Which of these steps are valid? Checking proposed lower bounds for the ¹D energy of Zr³²⁺

In Zr³²⁺, N = 8 electrons move around a fixed nucleus of charge Z = 40. In atomic units their nonrelativistic Hamiltonian is H = Σ h_i + Σ 1/r_ij, with h = −½∇² − Z/r and the second sum over the 28 pairs. We bound E, the lowest energy with total spin S = 0, orbital angular momentum L = 2 and even parity, in the continuum and not just in a basis set. H conserves those and the z components of S and L, so we fix them all. States and levels of H always mean those of this sector. Working is shown rounded, but the final bounds have been verified in interval arithmetic from the exact integrals. Bounds on E are rounded outwards, and other bounds may be too. Some working uses unrounded values, so its last digits may not match, and a number printed as zero may only be small.

Shells and pairs
The levels of h are −Z²/2n², which is −800 for the K shell (1s) and −200 for the L shell (2s and 2p). Call everything orthogonal to them external, or X. There h ≥ −Z²/18 = −88.9. The lowest occupation of the shells is K²L⁶, with a one-electron energy of −(7/4)Z² = −2800. Its only ¹D term comes from the configuration 1s² 2s² 2p⁴. Call it Φ. Here are the hydrogenic pair states, with the mean number of pairs that Φ has in each.
pair | number | ⟨r₁₂⟩ | ⟨1/r₁₂⟩
1s² ¹S | 1 | 0.05469 | 25.00
1s2s ¹S | 1 | 0.1543 | 9.273
1s2s ³S | 3 | 0.1565 | 7.517
1s2p ¹P° | 2 | 0.1277 | 10.39
1s2p ³P° | 6 | 0.1345 | 9.029
2s² ¹S | 1 | 0.2116 | 6.016
2s2p ¹P° | 2 | 0.1682 | 7.656
2s2p ³P° | 6 | 0.2227 | 5.312
2p² ¹S | 1/3 | 0.1708 | 8.672
2p² ³P | 3 | 0.1805 | 6.562
2p² ¹D | 8/3 | 0.1766 | 7.406
The pairs 2s² ¹S and 2p² ¹S have the same symmetry. The element between them is 0.04719 for r₁₂.

The upper bound
Summed over the pairs, the repulsion is 25.00 + 9.273 + 3·7.517 + 2·10.39 + 6·9.029 + 6.016 + 2·7.656 + 6·5.312 + (1/3)·8.672 + 3·6.562 + (8/3)·7.406 = 227.3, so the hydrogenic state has the energy −2572.7. With Z − q in place of Z in its orbitals, it has −(7/4)(Z² − q²) + 5.683(Z − q). That is least at q = 1.62, and gives E ≤ −2577.2. Hydrogenic orbitals with the separate charges 39.6 for 1s, 38.1 for 2s and 36.7 for 2p, made orthogonal in order of n, give E ≤ −2579.8.

A valid lower bound to start from
Bazley's inequality says that 1/r₁₂ ≥ Π(Π r₁₂ Π)⁻¹Π for any projector Π on pair states. For each pair we may choose Π according to where the other electrons are, since that commutes with everything that acts on the pair. Take Π to project on the KK, KL or LL pair states, whichever makes the number of K electrons 2. The resulting Hamiltonian conserves the occupation of the shells. With two K electrons, each pair within the K and L shells keeps a repulsion of 1/⟨r₁₂⟩. The exception is 2s² ¹S with 2p² ¹S, whose 2 × 2 matrix has to be inverted. That gives them 5.036 and 6.239, with −1.391 between them. All other pairs keep nothing.

Φ keeps a repulsion of 18.29 + 6.482 + 3·6.388 + 2·7.830 + 6·7.433 + 5.036 + 2·5.947 + 6·4.491 + (1/3)·6.239 + 3·5.541 + (8/3)·5.662 = 181.9, which gives an energy of −2618.1. Each other occupation that occurs in the sector has a floor under its energy.
occupation | one-electron energy ≥ | lowest term | repulsion kept | floor
K²L⁵X | −2688.9 | 1s² 2s² 2p³ ²D° | 140.1 | −2548.8
K²L⁴X² | −2577.8 | 1s² 2s² 2p² with 1s² 2p⁴ ³P | 104.0 | −2473.8
Of the remaining occupations that symmetry doesn't rule out, K²L³X³ has the lowest floor, −2393.1.
So −2618.2 ≤ E ≤ −2579.8. Here, as exercises, are some proposals for other steps that a proof might take. We set them knowing the answers, and any of them may be wrong on purpose. An operator inequality has to hold in every state, so one test function can refute it, but only an argument can confirm it.

Proposal 1
Use Onsager's inequality, Σ 1/r_ij ≥ Σ (w∗σ)(r_i) − ½∫σ(w∗σ) − Nw(0)/2 for any charge σ, with w(r) = 1/r for r > 0.099, and (2 − r/0.099)/0.099 within.
Check: This w is at most 1/r. The argument also needs the w-energy of the electrons minus σ to be nonnegative, so the Fourier transform of w must be nonnegative. This w is the energy of two charged spheres of radius 0.0495, with the transform (4π/k²)(sin u/u)², where u = 0.0495k. So the step is valid. Its last term costs 8·20.2/2 = 80.8, where the whole repulsion of Φ is 227.

Proposal 2
Suppose that an outer electron feels the screening potential 7/(r + 0.019). Make its levels exactly solvable, with 7/(r + 0.019) ≥ 2.8/r − 0.011/r².
Check: Multiplied by r²(r + 0.019), this says that 4.20r² − 0.0422r + 0.000209 ≥ 0. That needs 0.0422 to be at most 2√(4.20·0.000209) = 0.0593. So the step is valid. The last term lowers (l + ½)² by 0.022, to 2.23 for l = 1. So the 2p level is at least −(40 − 2.8)²/2(0.5 + √2.23)², or −175.

Proposal 3
Remove the angles, with 1/r₁₂ ≥ 0.7/√(r₁² + r₂²).
Check: The mean of 1/r₁₂ over directions is 1/max(r₁, r₂), which has the sum 236 in Φ. But the inequality has to hold in every direction. With the electrons on opposite sides at the same radius r, it needs 1/2r ≥ 0.7/(√2 r). That is the worst case, since r₁₂ ≤ r₁ + r₂ ≤ √2 √(r₁² + r₂²). So the step is valid, but it keeps less than 0.7·236 = 165 in Φ.

Proposal 4
Raise the floor under external d electrons. Count the d orbitals χ with radial part r² exp(−7.3r) along with the K and L shells. Then every d orbital orthogonal to all of these has ⟨h⟩ ≥ −50.
Check: χ has the weight 0.535 in 3d, at −88.9, and 0.461 in 4d, at −50.0. The combination of those two that is orthogonal to χ has ⟨h⟩ = −(0.461·88.9 + 0.535·50.0)/0.996 = −68.0. So the step is false. In the other direction, an orbital orthogonal to χ has a weight of at most 1 − 0.535 in 3d, and the rest is at −50.0 or above. So ⟨h⟩ ≥ −68.1 is valid.

Proposal 5
Turn a pair term into a one-electron term. If there are n L electrons, the number of pairs among them is at least 6n − 20.5.
Check: There are n(n − 1)/2 pairs. In Φ that is 15, against 15.5. Completing the square for any real n would need the constant 6.5²/2 = 21.125. But n is a whole number, and 6n − n(n − 1)/2 is then at most 21, which it reaches at n = 6. So the step is false.

Proposal 6
Use the screened 2p orbitals of charge 36.7, with projector p, in place of the hydrogenic ones. For l = 1, bound the one-electron operator by h ≥ −200.42p − 110(1 − p).
Check: In the screened orbital itself ⟨h⟩ = −198.64, so no harm shows there. But h couples it to other orbitals. Its squared overlap with the true 2p is [4·36.7·40/76.7²]⁵ = 0.99078. In the true orbital the left side is −200.00, and the right side is −200.42·0.99078 − 110·0.00922 = −199.59. So the step is false. To find a valid coefficient, note that h + 110 has one negative level with l = 1, and that the next level of h is −88.89. So the mean of its inverse in the screened orbital is at most G = −0.99078/90.00 + 0.00922/21.11 = −0.01057. Since that is negative, h + 110 ≥ p/G. Any coefficient of p up to −110 + 1/G = −204.60 is therefore valid.

Proposal 7
For the pair state ψ = 2s² ¹S, use 1/r₁₂ ≥ w|ψ⟩⟨ψ| with w = 1/√⟨r₁₂²⟩.
Check: Here w = 1/√0.05250 = 4.36. The sharpest test is the function f = r₁₂ψ, for which the left side is ⟨f|1/r₁₂|f⟩ = ⟨r₁₂⟩ = 0.212 and the right side is w⟨r₁₂⟩² = 0.195. So the step is valid, and follows from Bazley's inequality, which keeps 1/0.2116 = 4.73.

Proposal 8
Keep part of the repulsion in all the other pair states too. With ψ = 1s2s ³S, V = 1/r₁₂ and Q = 1 − |ψ⟩⟨ψ|, use V ≥ 6.39|ψ⟩⟨ψ| + 0.4QVQ.
Check: Bazley's loss Δ = 7.517 − 1/0.1565 = 1.13 is a Schur complement: it is what the coupling QVψ costs when all of QVQ is there to resist it. With only 0.6 of QVQ left, the cost is Δ/0.6 = 1.88, and it is reached by f = [1 + c(r₁₂ − ⟨r₁₂⟩)]ψ with c = 1/(0.6⟨r₁₂⟩) = 10.6. So ψ can keep up to 5.636, and the step is false.